Temple's inequality for a three-term power-law potential in three dimensions

(a) A particle in three dimensions has H = −∇² + V with V = 2r² − r/4 − 1/r (ħ²/2m = 1). E₀ is its lowest energy. Enclose E₀ from the mean and variance of H in simple states, with a proved bound on the next level.
(b) As in (a), with V = 2r² − r/4 − 4/r.

Bounds are rounded outwards (lower ones down, upper ones up), ρ is rounded down, and energy variances are rounded up. Gaps and percentages come from the rounded numbers as printed.

(a) The ground state has no node, so work among radial states. Here ∇²ψ = ψ″ + 2ψ′/r, with weight r².

Let E₁ be the next level in this sector. The isotonic potential V₀ = 49r²/25 − 21/(100r²) has levels eₙ = (7/5)(4n + 12/5). Since
  r²(V − V₀ + 13/10) = r⁴/25 − r³/4 + 13r²/10 − r + 21/100 = (1/25)(r² − 25r/8 + 1)² + (225/272)(r − 34/75)² + 59r²/27200 ≥ 0
min–max gives E₁ ≥ 224/25 − 13/10 = 383/50.

If E₁ ≥ ρ, then (H − E₀)(H − ρ) ≥ 0, so a state of mean energy η < ρ and variance σ² gives Temple's bounds η − σ²/(ρ − η) ≤ E₀ ≤ η. Take ρ = 15/2.

For ψ = φ = e^(−3r/2), (H + 9/4)ψ = (2r² − r/4 + 2/r)φ. Averaging over the normalized φ², ⟨rⁿ⁺¹⟩/⟨rⁿ⟩ = (n + 3)/3, so ⟨1/r²⟩ = 9/2, ⟨1/r⟩ = 3/2, ⟨r⟩ = 1, ⟨r²⟩ = 4/3, ⟨r³⟩ = 20/9 and ⟨r⁴⟩ = 40/9. Then
  (ψ, (H + 9/4)ψ) = ⟨2r² − r/4 + 2/r⟩ = 8/3 − 1/4 + 3 = 65/12
  ‖(H + 9/4)ψ‖² = ⟨4r⁴ − r³ + r²/16 + 8r − 1 + 4/r²⟩ = 160/9 − 20/9 + 1/12 + 8 − 1 + 18 = 1463/36
so η = −9/4 + 65/12 = 19/6 and σ² = 1463/36 − (65/12)² = 1627/144. Thus E₀ ≥ 19/6 − (1627/144)/(15/2 − 19/6) = 349/624 > 0.55.

For ψ = (1 + 5r/2)φ with φ = e^(−5r/2), (H − 3)ψ = (5r³ + 11r²/8 − 187r/8 + 53/4 − 1/r)φ. Averaging over the normalized φ², ⟨rⁿ⁺¹⟩/⟨rⁿ⟩ = (n + 3)/5, so ⟨1/r²⟩ = 25/2, ⟨1/r⟩ = 5/2, ⟨r⟩ = 3/5, ⟨r²⟩ = 12/25, ⟨r³⟩ = 12/25, ⟨r⁴⟩ = 72/125, ⟨r⁵⟩ = 504/625 and ⟨r⁶⟩ = 4032/3125. Then
  ‖ψ‖² = ⟨25r²/4 + 5r + 1⟩ = 3 + 3 + 1 = 7
  (ψ, (H − 3)ψ) = ⟨25r⁴/2 + 135r³/16 − 913r²/16 + 39r/4 + 43/4 − 1/r⟩ = 36/5 + 81/20 − 2739/100 + 117/20 + 43/4 − 5/2 = −51/25
  ‖(H − 3)ψ‖² = ⟨25r⁶ + 55r⁵/4 − 14839r⁴/64 + 2183r³/32 + 36661r²/64 − 9955r/16 + 3557/16 − 53/(2r) + 1/r²⟩ = 4032/125 + 1386/125 − 133551/1000 + 6549/200 + 109983/400 − 5973/16 + 3557/16 − 265/4 + 25/2 = 25491/2000
so η = 3 + (−51/25)/7 = 474/175 and σ² = (25491/2000)/7 − (51/175)² < 1.74. Thus E₀ ≥ 474/175 − 1.74/(15/2 − 474/175) > 2.34.

So 2.34 ≤ E₀ ≤ 2.71, a gap of 15% of the kinetic energy (2.48). Numerically (uncertified) E₀ ≈ 2.598. On the same scale the lower bounds 0.55 and 2.34 miss it by 83% and 10%, and the upper bounds 3.17 and 2.71 by 23% and 4.5%. With the numerical E₁ ≈ 8.403 for ρ, the last state would give about 2.403 (uncertified).

(b) The Coulomb potential V₀ = −8/r has levels eₙ = −16/(n + 1)². Since
  r(V − V₀ − 11/2) = 2r³ − r²/4 − 11r/2 + 4 = (r − 1)²(2r + 15/4) + 1/4 ≥ 0
min–max gives E₁ ≥ −4 + 11/2 = 3/2.

Take ρ = 3/2.

For ψ = φ = e^(−9r/4), (H + 81/16)ψ = (2r² − r/4 + 1/(2r))φ. Averaging over the normalized φ², ⟨rⁿ⁺¹⟩/⟨rⁿ⟩ = 2(n + 3)/9, so ⟨1/r²⟩ = 81/8, ⟨1/r⟩ = 9/4, ⟨r⟩ = 2/3, ⟨r²⟩ = 16/27, ⟨r³⟩ = 160/243 and ⟨r⁴⟩ = 640/729. Then
  (ψ, (H + 81/16)ψ) = ⟨2r² − r/4 + 1/(2r)⟩ = 32/27 − 1/6 + 9/8 = 463/216
  ‖(H + 81/16)ψ‖² = ⟨4r⁴ − r³ + r²/16 + 2r − 1/4 + 1/(4r²)⟩ = 2560/729 − 160/243 + 1/27 + 4/3 − 1/4 + 81/32 = 151745/23328
so η = −81/16 + 463/216 = −1261/432 and σ² = 151745/23328 − (463/216)² < 1.92. Thus E₀ ≥ −1261/432 − 1.92/(3/2 + 1261/432) > −3.354.

For ψ = (1 + r)φ with φ = e^(−3r), (H + 3)ψ = (2r³ + 7r²/4 − 25r/4 + 2)φ. Averaging over the normalized φ², ⟨rⁿ⁺¹⟩/⟨rⁿ⟩ = (n + 3)/6, so ⟨r⟩ = 1/2, ⟨r²⟩ = 1/3, ⟨r³⟩ = 5/18, ⟨r⁴⟩ = 5/18, ⟨r⁵⟩ = 35/108 and ⟨r⁶⟩ = 35/81. Then
  ‖ψ‖² = ⟨r² + 2r + 1⟩ = 1/3 + 1 + 1 = 7/3
  (ψ, (H + 3)ψ) = ⟨2r⁴ + 15r³/4 − 9r²/2 − 17r/4 + 2⟩ = 5/9 + 25/24 − 3/2 − 17/8 + 2 = −1/36
  ‖(H + 3)ψ‖² = ⟨4r⁶ + 7r⁵ − 351r⁴/16 − 111r³/8 + 737r²/16 − 25r + 4⟩ = 140/81 + 245/108 − 195/32 − 185/48 + 737/48 − 25/2 + 4 = 2341/2592
so η = −3 + (−1/36)/(7/3) = −253/84 and σ² = (2341/2592)/(7/3) − (1/84)² < 0.387. Thus E₀ ≥ −253/84 − 0.387/(3/2 + 253/84) > −3.098.

So −3.098 ≤ E₀ ≤ −3.011, a gap of 1.6% of the kinetic energy (5.55). Numerically (uncertified) E₀ ≈ −3.0374. On the same scale the lower bounds −3.354 and −3.098 miss it by 5.7% and 1.1%, and the upper bounds −2.918 and −3.011 by 2.2% and 0.48%. With the numerical E₁ ≈ 4.658 for ρ, the last state would give about −3.0624 (uncertified).